Casimir bounds for Cr₈Fe as a ring of 9

Sites 1…8 are Cr³⁺ (s = 3/2); site 9 is Fe²⁺ (s = 2). H = Σ J Sᵢ·Sⱼ over 9 bonds (model values, cm⁻¹):
J = 12 on 1–2, 2–3, 3–4, 4–5, 5–6, 6–7, 7–8
J = 6 on 1–9, 8–9
Bound E₀, the lowest of its 327,680 energies, by splitting H into solvable pieces.

Bounds are rounded outwards (lower ones down, upper ones up). Gaps, the slack and its shares come from the printed numbers.

If H is a sum of pieces, E₀ is at least the sum of their lowest eigenvalues. S(A) sums the spins on the sites A, so S(A)² = Σ s(s+1) + 2Σ Sᵢ·Sⱼ. Two such spins of sizes a and b, coupled to c (written a ⊗ b → c), have S(A)·S(B) = [c(c+1) − a(a+1) − b(b+1)]/2. Images are under (1 8)(2 7)(3 6)(4 5).

Minimizing each bond, E₀ ≥ −7×12×(3/2)×(3/2 + 1) − 2×6×(3/2)×(2 + 1) = −369. That would need S₁·S(2,9) = −3.75 − 4.5 = −8.25, below its minimum −6.75.

A star is a site with some of its neighbours. A linear program shares the couplings among stars:
  6 S₁·S(2,9) ≥ −6×(3/2)×(7/2 + 1) = −40.5; likewise S₈·S(7,9)
  6 S₂·S(1,3) ≥ −6×(3/2)×(3 + 1) = −36; likewise S₇·S(6,8)
  6 S₃·S(2,4) ≥ −6×(3/2)×(3 + 1) = −36; likewise S₆·S(5,7)
  6 S₄·S(3,5) ≥ −6×(3/2)×(3 + 1) = −36; likewise S₅·S(4,6)
Pairs in several pieces get their full J: 2×6 = 12 on 1–2, 2–3, 3–4, 4–5 (and pairs equivalent by symmetry). So E₀ ≥ −2×40.5 − 2×36 − 2×36 − 2×36 = −297.

S(A)², S(B)² and S(A)·S(B) commute, so mixed pieces are solvable too, bonded or not:
  6 S₁·S(2,9) + (51/40) S(2,9)² is least at 3/2 ⊗ 7/2 → 2: 6×(−27/4) + (51/40)×(63/4) = −3267/160 [2 images]
  6 S₂·S(1,3) ≥ −6×(3/2)×(3 + 1) = −36; likewise S₇·S(6,8)
  −(17/20) S₂·S(6,7) + (13/40) S(6,7)² is least at 3/2 ⊗ 1 → 5/2: −(17/20)×(3/2) + (13/40)×2 = −5/8 [2 images]
  (107/20) S₃·S(2,4) + (17/20) S(2,4)² is least at 3/2 ⊗ 3 → 3/2: (107/20)×(−6) + (17/20)×12 = −219/10 [2 images]
  −(17/10) S₄·S(2,6) + (17/40) S(2,6)² is least at 3/2 ⊗ 3 → 9/2: −(17/10)×(9/2) + (17/40)×12 = −51/20 [2 images]
  6 S₄·S(3,5) + (17/20) S(3,5)² is least at 3/2 ⊗ 3 → 3/2: 6×(−6) + (17/20)×12 = −129/5 [2 images]
  −(51/20) S₉·S(2,7) + (17/20) S(2,7)² is least at 2 ⊗ 3 → 5: −(51/20)×6 + (17/20)×12 = −51/10
  (13/20) S₃·S₄ ≥ −(13/20)×(3/2)×(3/2 + 1) = −39/16; likewise S₅·S₆
Pairs in several pieces get their full J: 2×6 = 12 on 1–2, 4–5; 6 + 107/20 + 13/20 = 12 on 2–3, 3–4; 17/10 − 17/10 = 0 on 2–4, 3–5; 17/20 − 17/20 = 0 on 2–6; 17/10 − 2×17/20 = 0 on 2–7; 51/20 − 51/20 = 0 on 2–9 (and pairs equivalent by symmetry). Subtract the squares' s(s+1) terms, (281/20)×(15/4) + (51/20)×6 = 5439/80. So E₀ ≥ −2×3267/160 − 2×36 − 2×5/8 − 2×219/10 − 2×51/20 − 2×129/5 − 51/10 − 2×39/16 − 5439/80 = −5851/20.

Any state's mean energy bounds E₀ from above. A collinear state with 2, 4, 6, 8 down frustrates 1–9 and gives −7×27 − 18 + 18 = −189. In a coupled state Sᵢ acts as gᵢS(A) (projection theorem), with g = 1 at first. Joining A to B adds the energy K times the product S(A)·S(B), where K = Σ J gᵢgⱼ over the bonds between them:
  Align S(1,3) to 3: g = 1/2.
  Align S(6,8) to 3: g = 1/2.
  S(1,3) with S₂, 3 ⊗ 3/2 → 3/2: product (3.75 − 12 − 3.75)/2 = −6, K = 2×12×(1/2) = 12, energy −72; g scales by (12 − 6)/3.75 = 8/5 and −3/5.
  S(6,8) with S₇, 3 ⊗ 3/2 → 3/2: product (3.75 − 12 − 3.75)/2 = −6, K = 2×12×(1/2) = 12, energy −72; g scales by (12 − 6)/3.75 = 8/5 and −3/5.
  S₄ with S(6,7,8), 3/2 ⊗ 3/2 → 3: product (12 − 3.75 − 3.75)/2 = 2.25, K = 0, energy 0; g scales by 1/2 and 1/2.
  S(4,6,7,8) with S₅, 3 ⊗ 3/2 → 3/2: product (3.75 − 12 − 3.75)/2 = −6, K = 12×(1/2) + 12×(2/5) = 10.8, energy −64.8; g scales by (12 − 6)/3.75 = 8/5 and −3/5.
  S(1,2,3) with S(4…8), 3/2 ⊗ 3/2 → 1: product (2 − 3.75 − 3.75)/2 = −2.75, K = 12×(4/5)×(4/5) = 7.68, energy −21.12; g scales by 1/2 and 1/2.
  S(1…8) with S₉, 1 ⊗ 2 → 1: product (2 − 2 − 6)/2 = −3, K = 6×(2/5) + 6×(8/25) = 4.32, energy −12.96.
So E₀ ≤ −2×72 − 64.8 − 21.12 − 12.96 = −242.88, with S = 1.

method | certified E₀ | relative gap to −273.47
9 bonds | ≥ −369.00 | 35%
+ 9 stars | ≥ −297.00 | 8.6%
15 pieces as above | ≥ −292.55 | 7.0%
best mixed pieces found (0.7 s) | ≥ −288.23 | 5.4%
SDP, ⟨O†O⟩ ≥ 0 for O linear in the spins (20 moments, <0.1 s) | ≥ −350.33 | 28%
SDP, O quadratic (366 moments, 0.5 s) | ≥ −277.16 | 1.3%
collinear | ≤ −189.00 | 31%
coupled | ≤ −242.88 | 11%
matrix-product state (50 multiplets kept, S = 0, 1 s) | ≤ −273.47 | 0

Uncertified ⟨Sᵢ·Sⱼ⟩, averaged over images, in the matrix-product state (coupled state in brackets): −2.67 (−3.00) on 1–2, −3.54 (−1.08) on 1–9, −2.94 (−3.00) on 2–3, −2.53 (−2.08) on 3–4, −2.98 (−3.00) on 4–5. The last split's slack, −273.47 + 292.55 = 19.08, divides among its pieces by how far their means in that state (from unrounded correlations) exceed their minima:
piece | mean | minimum | share with images
6 S₂·S(1,3) | −33.63 | −36 | 25%
6 S₄·S(3,5) + 0.85 S(3,5)² | −23.95 | −25.8 | 19%
5.35 S₃·S(2,4) + 0.85 S(2,4)² | −20.2 | −21.9 | 18%
−0.85 S₂·S(6,7) + 0.325 S(6,7)² | 0.27 | −0.625 | 9%
−2.55 S₉·S(2,7) + 0.85 S(2,7)² | −3.5 | −5.1 | 8%
0.65 S₃·S₄ | −1.64 | −2.4375 | 8%
−1.7 S₄·S(2,6) + 0.425 S(2,6)² | −1.86 | −2.55 | 7%
6 S₁·S(2,9) + 1.275 S(2,9)² | −19.99 | −3267/160 | 4%
Rounding makes the shares total 98%.